Density-matrix conditions for an eight-site piece of the square lattice in the Hubbard model

The sites, with one orbital each, lie on a square grid:

 1   2
 3   4   5   6
         7   8

The nine nearest-neighbour bonds are 1–2, 3–4–5–6, 7–8, 1–3, 2–4, 5–7 and 6–8. The Hamiltonian is H = −t Σ hᵢⱼ + U Σ nᵢ↑nᵢ↓, where hᵢⱼ = Σσ (c†ᵢσ cⱼσ + h.c.) hops along a bond. Here t = 1 and U = 8, so energies are in units of t.

We bound E₀, the lowest energy of this finite lattice model with six electrons and any spin, by minimizing ⟨H⟩ under conditions that every two-electron density matrix obeys. The dual solutions are verified in interval arithmetic.

Bounds are rounded outwards (lower ones down, upper ones up). Gaps, gains and their percentages come from the printed numbers.

The one-electron levels are ±2.343, ±1.814, ±0.471 and 0 (twice), so six free electrons close a shell below a gap of 0.471. The best determinant found, which breaks spin symmetry with |n↑ − n↓| up to 0.75, gives E₀ ≤ −4.241 and a Lanczos vector of spin 0 over 3136 determinants gives E₀ ≤ −5.197, a correlation energy of 0.956.

Averaged over spin rotations and the eight permutations of the sites that preserve H, the one- and two-electron density matrices have 269 distinct entries, which fix ⟨H⟩ and are tied by ⟨Σnᵢ⟩ = 6 and ⟨c†c(Σnᵢ − 6)⟩ = 0. Condition D asks for ⟨A†A⟩ ≥ 0 for every combination A of products cc, which gives blocks of 36 singlet and 28 triplet pairs. Alone, it lets all 15 electron pairs take the ground state of two electrons with the one-body terms divided by 5. That energy is at least −0.8444 for a singlet and −0.8314 for a triplet, so E₀ ≥ 15×(−0.8444) = −12.6660. This puts 4.64 electrons in one orbital.

Q does the same for c†c†, and G for c†c less a constant, with 64 charge and 64 spin operators. T1 and T2 ask for ⟨A†A + AA†⟩ ≥ 0 with A made of ccc or of c†cc, in which three-electron terms cancel; T2 has 512 spin-½ and 224 spin-3/2 operators. Symmetry splits the blocks further.

conditions | largest block | seconds | E₀ ≥ | gap/correlation energy
DQ | 14 | 0.1 | −7.483 | 239%
DG | 20 | 0.2 | −6.389 | 125%
DQG | 20 | 0.2 | −6.208 | 106%
DQG + T1 | 47 | 0.7 | −5.890 | 72%
DQG + T2 terms within a bond | 20 | 0.3 | −6.180 | 103%
DQG + T2 terms on any two sites | 54 | 0.5 | −5.956 | 79%
DQG + T1 + T2 | 144 | 5.0 | −5.568 | 39%

The optima found violate the missing conditions by these lowest eigenvalues, for A with a unit vector of coefficients over distinct products of spin orbitals.

optimum | Q (singlet, triplet) | G (charge, spin) | T1 (spin ½, 3/2) | T2 (spin ½, 3/2)
D | −1.9, −1.9 | −4.4, −9.3 | −2.0, −2.0 | −9.3, −9.3
DQ | imposed | −0.28, −0.39 | −0.11, −0.060 | −0.45, −0.47
DG | −0.064, ≥ 0 | imposed | −0.093, −0.023 | −0.13, −0.041
DQG | imposed | imposed | −0.060, −0.015 | −0.089, −0.058
DQG + T1 | imposed | imposed | imposed | −0.051, −0.049

A most violated T2 operator at the DQG optimum has 3%, 72% and 25% of its weight on one, two and three sites. Of the 0.640 that T1 and T2 gain together, T1 alone brings 50% and T2 within bonds 4%. Taking one block out of DQG lowers its unrounded bound by 2.707 for D's singlets, 0.421 for G's spin block, 0.181 for Q's singlets, 0.047 for G's charge block and 0.031 for D's triplets, and by under 0.001 for Q's triplets. Some of the uncertified optimal moments compare with the symmetry-averaged trial state's as follows.

moment | DQ | DQG | all five | trial state
⟨n₁⟩ | 0.757 | 0.756 | 0.766 | 0.786
⟨n₂⟩ | 0.738 | 0.751 | 0.748 | 0.760
⟨n₄⟩ | 0.768 | 0.742 | 0.738 | 0.694
⟨n₁↑n₁↓⟩ | 0.004 | 0.010 | 0.016 | 0.021
⟨n₂↑n₂↓⟩ | 0.003 | 0.008 | 0.013 | 0.018
⟨n₄↑n₄↓⟩ | 0.005 | 0.014 | 0.022 | 0.024
⟨h₁₂⟩ | 0.945 | 0.811 | 0.754 | 0.742
⟨h₂₄⟩ | 0.771 | 0.706 | 0.694 | 0.681
⟨h₄₅⟩ | 0.859 | 0.766 | 0.784 | 0.787
⟨S₁·S₂⟩ | −0.357 | −0.215 | −0.202 | −0.262
⟨S₂·S₄⟩ | −0.246 | −0.165 | −0.148 | −0.155
⟨S₄·S₅⟩ | −0.268 | −0.131 | −0.140 | −0.070
natural occupation 2 | 1.881 | 1.667 | 1.628 | 1.623
natural occupation 3 | 1.012 | 0.955 | 0.976 | 0.977
natural occupation 4 | 0.435 | 0.549 | 0.540 | 0.589
natural occupation 5 | 0.435 | 0.549 | 0.540 | 0.589

As U varies, the first three rungs give these lower bounds.

U | best determinant | trial spin | E₀ ≤ | DQ | DG | DQG | last gap/correlation energy
−4 | −15.372 | 0 | −16.413 | −61.267 | −16.711 | −16.644 | 22%
1 | −8.018 | 0 | −8.136 | −8.392 | −8.171 | −8.158 | 19%
2 | −6.876 | 0 | −7.269 | −7.984 | −7.488 | −7.430 | 41%
4 | −5.357 | 0 | −6.193 | −7.688 | −6.850 | −6.751 | 67%
8 | −4.241 | 0 | −5.197 | −7.483 | −6.389 | −6.208 | 106%
16 | −4.156 | 0 | −4.484 | −7.351 | −6.135 | −5.878 | 425%